Two-sided bounds on the three lowest D° levels of charges −2/3, −1/3, +2 with masses 1, 2, ∞

Particles 1, 2 and 3 have charges −2/3, −1/3, +2 and masses 1, 2, ∞, and move in continuous space. With ħ = 1,
H = p₁²/2 + p₂²/4 − 4/(3r₁) − 2/(3r₂) + 2/(9r₁₂),
where r₁ and r₂ are measured from particle 3.
The D° sector has L = 2 and odd parity. It has no s orbitals, so its continuum starts at E∞ = −2/9, the 2p energy of the pair (1, 3). Enclose its lowest levels E₁ ≤ E₂ ≤ E₃, relative to the binding energies Bₖ = E∞ − Eₖ.

Bounds and the final ranges are rounded outwards (lower ends down, upper ends up). Gaps, shortfalls and percentages in the text come from the printed numbers, unless stated otherwise.

Dropping the repulsion. Removing the positive term 2/(9r₁₂) lowers every level and leaves the hydrogenic energies −8/(9n₁²) − 4/(9n₂²), of which those with both particles above 2p lie in the continuum. So E₁ ≥ −0.27161 (2p3d), E₂ ≥ −0.25000 (2p4d), E₃ ≥ −0.24000 (2p5d) and E₄ ≥ −0.23457 (2p6d). Particle 1's orbital is named first, and the two are coupled to L = 2. The radial functions begin 2p ∝ r₁ exp(−(2/3)r₁), 3d ∝ r₂² exp(−(4/9)r₂), 4d ∝ r₂²(1 − (1/9)r₂) exp(−(1/3)r₂), 5d ∝ r₂²(1 − (8/45)r₂ + 0.00677r₂²) exp(−(4/15)r₂) and 6d ∝ r₂²(1 − (2/9)r₂ + 0.0141r₂² − 2.61e-4r₂³) exp(−(2/9)r₂).

Bazley's projection. Part of the repulsion can be put back: summed over the lowest j of these states, Cauchy–Schwarz gives 1/r₁₂ ≥ Σ |m⟩(D⁻¹)ₘₙ⟨n| with Dₘₙ = ⟨m|r₁₂|n⟩. For 2p3d, 2p4d, 2p5d and 2p6d,
D ≈ [8.80, −2.33, −0.881, −0.507; −2.33, 16.3, −4.48, −1.73; −0.881, −4.48, 26.2, −7.02; −0.507, −1.73, −7.02, 38.5],
(2/9)D⁻¹ ≈ [0.0267, 0.00443, 0.00189, 8.95e-4; 0.00443, 0.0153, 0.00311, 0.00131; 0.00189, 0.00311, 0.00959, 0.00191; 8.95e-4, 0.00131, 0.00191, 0.00619],
whose diagonal keeps 91%, 89%, 86% and 79% of their mean repulsions 0.0293, 0.0171, 0.0111 and 0.00782. Adding such a matrix, unrounded, to the j energies and diagonalizing gives the bounds below, for some of the j tried. States left out keep their energies, and are named in brackets where they set a bound.
j | up to | E₁ ≥ | E₂ ≥ | E₃ ≥ | E₄ ≥
1 | 2p3d | −0.25000 (2p4d) | −0.24636 | −0.24000 (2p5d) | −0.23457 (2p6d)
2 | 2p4d | −0.24666 | −0.24000 (2p5d) | −0.23457 (2p6d) | −0.23452
3 | 2p5d | −0.24664 | −0.23555 | −0.23457 (2p6d) | −0.23130 (2p7d)
4 | 2p6d | −0.24663 | −0.23555 | −0.23130 (2p7d) | −0.23061
5 | 2p7d | −0.24663 | −0.23555 | −0.23061 | −0.22917 (2p8d)
6 | 2p8d | −0.24662 | −0.23555 | −0.23061 | −0.22799
14 | 2p16d | −0.24661 | −0.23554 | −0.23061 | −0.22799

Temple and Lehmann. Take the bound on E₄ as ρ = −0.22799. No level lies between E₃ and ρ, so (H − E₃)(H + 0.22799) ≥ 0. Any ψ with ⟨H⟩ < −0.22799 and variance σ² then gives E₃ ≥ ⟨H⟩ − σ²/(−0.22799 − ⟨H⟩). Temple's bound uses the third Rayleigh–Ritz function, and Lehmann's the function that maximizes the right-hand side, among
ψ = [Aw₂P(Ω) + Aw₁P(Ω − 2)] exp(−0.667r₁ − 0.23r₂) + [Aw₂P(Ω − 1) + Aw₁P(Ω − 2)] exp(−0.77r₁ − 0.77r₂),
where wⱼ = xⱼ + iyⱼ, A = w₁z₂ − z₁w₂, and each P(n) is any polynomial of degree n in r₁, r₂, r₁₂ (absent for n < 0). For φ = Aw₂ exp(−0.667r₁ − 0.23r₂), with θᵢ the angle at particle i,
Hφ/φ ≈ −0.23567 + 6.67e-4/r₁ − 0.322/r₂ + 2/(9r₁₂),
[H, r₁₂]φ/φ ≈ −3.5/r₁₂ + 0.667 cos θ₁ + 0.115 cos θ₂ + 0.5w₁/(w₂r₁₂),
so a factor 1 + (2/27)r₁₂ cancels φ's pole at r₁₂ = 0. The table gives the Ritz upper bound, that function's variance, the two lower bounds, and the gap from Lehmann to Ritz.
Ω | terms | Ritz | σ² | Temple | Lehmann | gap/B₃ | seconds
1 | 5 | −0.1732 | 0.00834 | – | – | – | 0.02
2 | 16 | −0.22947 | 4.58e-5 | −0.261 | −0.2354 | 0.72 | 0.08
3 | 38 | −0.23035 | 6.23e-6 | −0.2330 | −0.23077 | 0.051 | 0.2
4 | 75 | −0.230427 | 4.75e-7 | −0.23063 | −0.230445 | 0.0022 | 0.3
5 | 131 | −0.23043202 | 2.54e-8 | −0.230443 | −0.23043293 | 1.1e-4 | 0.8
6 | 210 | −0.230432181 | 9.63e-10 | −0.23043258 | −0.230432236 | 6.7e-6 | 2
Up to Ω = 1 the Ritz value exceeds −0.22799, so no lower bound is given. Interval arithmetic certifies −0.230432236 ≤ E₃ ≤ −0.230432181, and the upper bound gives the scale B₃ ≈ 0.008210.

A certificate of 10 terms:
ψ = (1 + 0.0131r₁₂ − 0.0136r₂² − 0.00165r₂r₁₂ + 0.000485r₂³ + 0.0000436r₂²r₁₂) Aw₂ exp(−0.667r₁ − 0.23r₂) + (1.61 + 0.1r₂r₁₂ + 0.0901r₁r₁₂ − 0.0319r₁₂²) Aw₂ exp(−0.77r₁ − 0.77r₂)
has ⟨H⟩ ≈ −0.230273 and σ² ≈ 1.727e-6. Subtracting 1.727e-6/0.002283 gives E₃ ≥ −0.23103, which is 0.073 B₃ short of the upper bound. Refitting without each term in turn, with unrounded coefficients, multiplies the shortfall by 6.5, 1.3, 7.6, 1.4, 8.2, 1.4, 2.7, 1.7, 2.7, 1.2. With so few terms the bound is still weaker than Bazley's −0.23061.

What mattered for E₃. With the space at Ω = 4 restricted in one way at a time, the unrounded bounds lie this far from the unrounded Ritz value at Ω = 6, in units of B₃:
restriction | terms | Ritz above | Lehmann below
full space | 75 | 5.3e-4 | 0.0015
without exp(−0.77r₁ − 0.77r₂) | 45 | 0.0021 | 0.049
no r₁₂ in P | 37 | 0.0025 | 0.11
even powers of r₁₂ in P | 49 | 7.9e-4 | 0.054
P linear in r₁₂ | 59 | 5.4e-4 | 0.0060
P quadratic in r₁₂ | 70 | 5.3e-4 | 0.0018
only the factor Aw₂ | 55 | 8.3e-4 | 0.012
exact cusps for each factor and exponential | 45 | 0.010 | 0.034

Level 2. The lower bound on E₃, rounded down, now serves as ρ = −0.23044, with
ψ = [Aw₂P(Ω) + Aw₁P(Ω − 2)] exp(−0.667r₁ − 0.29r₂) + [Aw₂P(Ω − 1) + Aw₁P(Ω − 2)] exp(−0.77r₁ − 0.77r₂). Its first term has Hφ/φ ≈ −0.24347 + 6.67e-4/r₁ − 0.232/r₂ + 2/(9r₁₂).
Ω | terms | Ritz | σ² | Temple | Lehmann | gap/B₂ | seconds
1 | 5 | −0.234 | 6.12e-5 | −0.252 | −0.245 | 0.85 | 0.03
2 | 16 | −0.23510 | 9.89e-6 | −0.2373 | −0.23596 | 0.066 | 0.08
3 | 38 | −0.235182 | 5.69e-7 | −0.23531 | −0.235228 | 0.0035 | 0.1
4 | 75 | −0.2351855 | 3.38e-8 | −0.2351927 | −0.2351884 | 2.2e-4 | 0.4
5 | 131 | −0.235185601 | 1.66e-9 | −0.23518596 | −0.23518577 | 1.3e-5 | 0.9
6 | 210 | −0.235185604 | 1.75e-10 | −0.235185641 | −0.235185623 | 1.5e-6 | 2
So −0.235185623 ≤ E₂ ≤ −0.235185604, and the upper bound gives the scale B₂ ≈ 0.01296.

A certificate of 9 terms:
ψ = (1 − 0.046r₂ − 0.003r₁r₂ + 0.0031r₁r₁₂ − 0.00023r₂³ + 0.00022r₁r₂² − 0.00023r₁r₂r₁₂) Aw₂ exp(−0.667r₁ − 0.29r₂) + (0.034r₂r₁₂ + 0.025r₁r₁₂) Aw₂ exp(−0.77r₁ − 0.77r₂)
has ⟨H⟩ ≈ −0.235156 and σ² ≈ 2.02e-6. Subtracting 2.02e-6/0.004716 gives E₂ ≥ −0.23559, which is 0.031 B₂ short of the upper bound. Refitted without each term in turn, the shortfall grows by factors of 6.6, 1.9, 1.9, 2.2, 16, 2.0, 2.1, 2.3, 2.1. With so few terms the bound is still weaker than Bazley's −0.23554.

Where the slack in E₂ is. By quadrature, each range of the larger distance holds these shares of the Ritz function's probability and variance:
max(r₁, r₂) | probability at Ω = 4 | σ² at Ω = 2 | σ² at Ω = 4
below 2 | < 0.1% | 19.8% | 25.9%
2 to 6 | 4.2% | 43.7% | 37.6%
6 to 20 | 28.5% | 26.1% | 26.4%
20 to 60 | 67.3% | 10.4% | 10.0%
above 60 | < 0.1% | < 0.1% | 0.1%

Level 1. The lower bound on E₂, rounded down, now serves as ρ = −0.2352, with
ψ = [Aw₂P(Ω) + Aw₁P(Ω − 2)] exp(−0.667r₁ − 0.5r₂) + [Aw₂P(Ω − 1) + Aw₁P(Ω − 2)] exp(−0.77r₁ − 0.77r₂). Its first term has Hφ/φ ≈ −0.28494 + 6.67e-4/r₁ + 1/(12r₂) + 2/(9r₁₂).
Ω | terms | Ritz | σ² | Temple | Lehmann | gap/B₁ | seconds
0 | 1 | −0.2386 | 3.69e-4 | −0.35 | −0.35 | 4.7 | 0.01
1 | 5 | −0.2448 | 9.95e-5 | −0.256 | −0.2484 | 0.15 | 0.02
2 | 16 | −0.24563 | 1.56e-5 | −0.2472 | −0.24586 | 0.0098 | 0.07
3 | 38 | −0.245710 | 1.62e-6 | −0.24587 | −0.245724 | 6.0e-4 | 0.2
4 | 75 | −0.24571502 | 1.08e-7 | −0.245726 | −0.24571593 | 3.9e-5 | 0.4
5 | 131 | −0.245715257 | 5.52e-9 | −0.24571579 | −0.245715315 | 2.5e-6 | 0.9
6 | 210 | −0.2457152668 | 2.58e-10 | −0.245715292 | −0.2457152726 | 2.5e-7 | 3
At Ω = 2, by the unrounded values, Lehmann gives up about 1.8e-4 in ⟨H⟩ to cut σ² from 1.56e-5 to 4.03e-6. So −0.2457152726 ≤ E₁ ≤ −0.2457152668, and the upper bound gives the scale B₁ ≈ 0.02349.

A certificate of 8 terms:
ψ = (r₂ + 0.12r₁₂ − 0.057r₂² − 0.017r₁r₂ + 0.016r₁r₁₂ + 0.0081r₂³) Aw₂ exp(−0.667r₁ − 0.5r₂) + (2.8 + 0.34r₁) Aw₂ exp(−0.77r₁ − 0.77r₂)
has ⟨H⟩ ≈ −0.245625 and σ² ≈ 3.06e-6. Subtracting 3.06e-6/0.010425 gives E₁ ≥ −0.24592, which is 0.0087 B₁ short of the upper bound. Refitted without each term in turn, the shortfall grows by factors of 12, 4.4, 1.6, 2.2, 2.3, 3.4, 5.5, 2.6.

Uncertified moments of three trial functions for E₁, where a cusp is the mean logarithmic slope of ψ/A at contact:
function | Ritz, Ω = 2 | Lehmann, Ω = 2 | Ritz, Ω = 6
⟨r₁⟩ | 3.791 | 3.790 | 3.785
⟨r₂⟩ | 10.55 | 9.813 | 10.86
⟨r₁₂⟩ | 11.36 | 10.68 | 11.66
⟨1/r₁₂⟩ | 0.1014 | 0.1073 | 0.09982
cusp in r₁ (Kato's value: −2/3) | −0.6674 | −0.6660 | −0.6667

Bazley's slack. At j = 14, with an eigenvector of about 0.938 2p3d − 0.342 2p4d − 0.047 2p5d − 0.022 2p6d + …, the bound E₁ ≥ −0.24661 falls short of the best upper bound by 0.038 B₁. By the unrounded bounds, adding the single state 3p3d recovers 9.0% of the shortfall, 3d3p 4.4%, 3p4d 0.17%, 3d4p 0.0010%, 3d4f 15% and 4p3d 0.79%. These gains needn't add, and these states together recover 29%.

What follows. Far out, particle 2 feels −4/(9r) and has reduced mass 2, so B = 0.197530864…/ν² defines an effective quantum number ν. The last 3 columns show how far each lower bound falls short of the best upper one, divided by that level's scale.
k | Bₖ | ν | no repulsion | Bazley | Lehmann
1 | 0.0234930445 to 0.0234930504 | 2.899 to 2.900 | 1.1 | 0.038 | 2.5e-7
2 | 0.012963381 to 0.012963401 | 3.903 to 3.904 | 1.1 | 0.027 | 1.5e-6
3 | 0.008209958 to 0.008210014 | 4.905 to 4.906 | 1.2 | 0.022 | 6.7e-6